A one-dimensional cluster A₂BC with contact forces

The real line holds two bosons A of mass 1, one particle B of mass 2 and one particle C of mass 1. H = Σpᵢ²/2mᵢ + Σgᵢⱼδ(xᵢ − xⱼ) over six pairs (ħ = 1), where g(AA) = −1, g(AB) = −1, g(AC) = −2 and g(BC) = 0. Is A₂BC stable, and where is the bottom E of its spectrum?

Decimal bounds, including those on the margin of stability, are rounded outwards (lower ones down, upper ones up). Percentages come from the printed bounds.

A pair of reduced mass μ has the cusp exp(−κ|x|), with κ = −μg: κ(AA) = 1 × 1/2 = 1/2, κ(AB) = 1 × 2/3 = 2/3, κ(AC) = 2 × 1/2 = 1 and κ(BC) = 0 × 2/3 = 0. So A₂ is bound at −½ × 1/2 × 1 = −1/4, AB is bound at −½ × 2/3 × 1 = −1/3 and AC is bound at −½ × 1 × 2 = −1.

Hall–Post: the internal kinetic energy is the sum of the pairs' relative ones with weights (mᵢ + mⱼ)/5, and each weight divides that pair's energy. That gives E ≥ −(1/4)/(2/5) − 2 × (1/3)/(3/5) − 2 × 1/(2/5) = −485/72 ≥ −6.7362.

Barta: E is at least the least Hψ/ψ of any positive ψ. The product ψ of the six cusps cancels every δ, and decays in each gap at the rate a = Σκ of the pairs spanning it. With vᵢ = −∂ᵢ ln ψ/mᵢ, the six orderings up to reflection have
ordering | a | v | Hψ/ψ = −Σ½mv² | probability
AABC | 13/6, 10/3, 2 | −13/6, −7/6, 2/3, 2 | −169/72 − 49/72 − 4/9 − 2 = −197/36 | 0.0974
AACB | 13/6, 10/3, 4/3 | −13/6, −7/6, 2, 2/3 | −169/72 − 49/72 − 2 − 4/9 = −197/36 | 0.1461
ABAC | 13/6, 13/6, 2 | −13/6, 0, 1/6, 2 | −169/72 − 1/72 − 2 = −157/36 | 0.1499
ABCA | 13/6, 13/6, 13/6 | −13/6, 0, 0, 13/6 | −169/72 − 169/72 = −169/36 | 0.1383
ACAB | 13/6, 13/6, 4/3 | −13/6, 0, 5/6, 2/3 | −169/72 − 25/72 − 4/9 = −113/36 | 0.2248
BAAC | 4/3, 13/6, 2 | −2/3, −5/6, 1/6, 2 | −4/9 − 25/72 − 1/72 − 2 = −101/36 | 0.2435
The least value, in AABC and AACB, proves E ≥ −197/36 ≥ −5.4723. The probabilities go as 1/Πa, and averaging with their unrounded values gives E ≤ −16757/4164 ≤ −4.0242.

The v need not be a gradient. Squaring ∂ᵢ + mᵢvᵢ proves E ≥ −max Σ½mv² whenever the separation speeds of two neighbours, before and after their exchange, add up to at least −2g: 2 for AA, 2 for AB, 4 for AC and 0 for BC. The optimum rounds to this, with v reversed and negated in mirror images.
ordering | v | Σ½mv²
AABC | −1.97, −0.97, 0.64, 1.64 | 4.1653
AACB | −1.97, −0.97, 1.64, 0.64 | 4.1653
ABAC | −1.95, −0.18, 0.21, 2.09 | 4.13975
ABCA | −1.99, −0.03, −0.03, 2.09 | 4.16545
ACAB | −2.33, −0.48, 0.91, 0.95 | 4.1462
BAAC | −0.97, −0.74, 0.26, 2.41 | 4.15255
In ACAB, for instance, AC has 1.85 + 2.15 = 4 with CAAB, CA has 1.39 + 2.61 = 4 with AACB and AB has 0.04 + 1.96 = 2 with ACBA. Hence E ≥ −4.16545.

For an upper bound, let the rate in a gap depend freely on the two groups that it separates: a = 2.1 for A–ABC, 1.6 for B–A₂C, 2.1 for C–A₂B, 3.2 for A₂–BC and 2.4 for AB–AC.
ordering | probability, rounded to sum to 1 | v | Σ½mv² | contacts Σga
AABC | 0.1180 | −2.1, −1.1, 0.55, 2.1 | 5.318 | −2.1 − 3.2 = −5.3
AACB | 0.1548 | −2.1, −1.1, 1.6, 0.8 | 4.730 | −2.1 − 6.4 = −8.5
ABAC | 0.1572 | −2.1, −0.15, 0.3, 2.1 | 4.478 | −2.1 − 2.4 − 4.2 = −8.7
ABCA | 0.1572 | −2.1, −0.15, 0.3, 2.1 | 4.478 | −2.1 − 4.2 = −6.3
ACAB | 0.2064 | −2.1, −0.3, 0.8, 0.8 | 3.210 | −4.2 − 4.8 − 1.6 = −10.6
BAAC | 0.2064 | −0.8, −0.8, 0.3, 2.1 | 3.210 | −1.6 − 2.4 − 4.2 = −8.2
The unrounded entries give E ≤ −4.0871, and sums of 3, 8 and 24 such functions, with identical particles told apart and then symmetrized, give −4.0986, −4.1119 and −4.1153 (0.99 s).

Against E ≤ −4.1153, relative gaps are 64% for Hall–Post, 33% for Barta and 0.97% for the unrounded v, whose bound is −4.1554 (10 ms). Uncertified, the optimum's multipliers (and the trial state) give probability 0.179 (0.198) to ACAB, 0.173 (0.189) to BAAC and 0.171 (0.167) to ABAC, the trial state's three likeliest orderings, while ⟨δ⟩ is 1.06 (1.06) for AA, 1.07 (1.05) for AB, 1.28 (1.27) for AC and 0.79 (0.85) for BC.

The same bound on the fragments gives thresholds of at least −2.8728 for B + A₂C, at least −1.4387 for A + ABC, −4/3 for AB + AC, at least −1.2223 for C + A₂B and −1/4 for A₂ + BC. So A₂BC is stable, by at least 1.2425, or about 30% of |E|.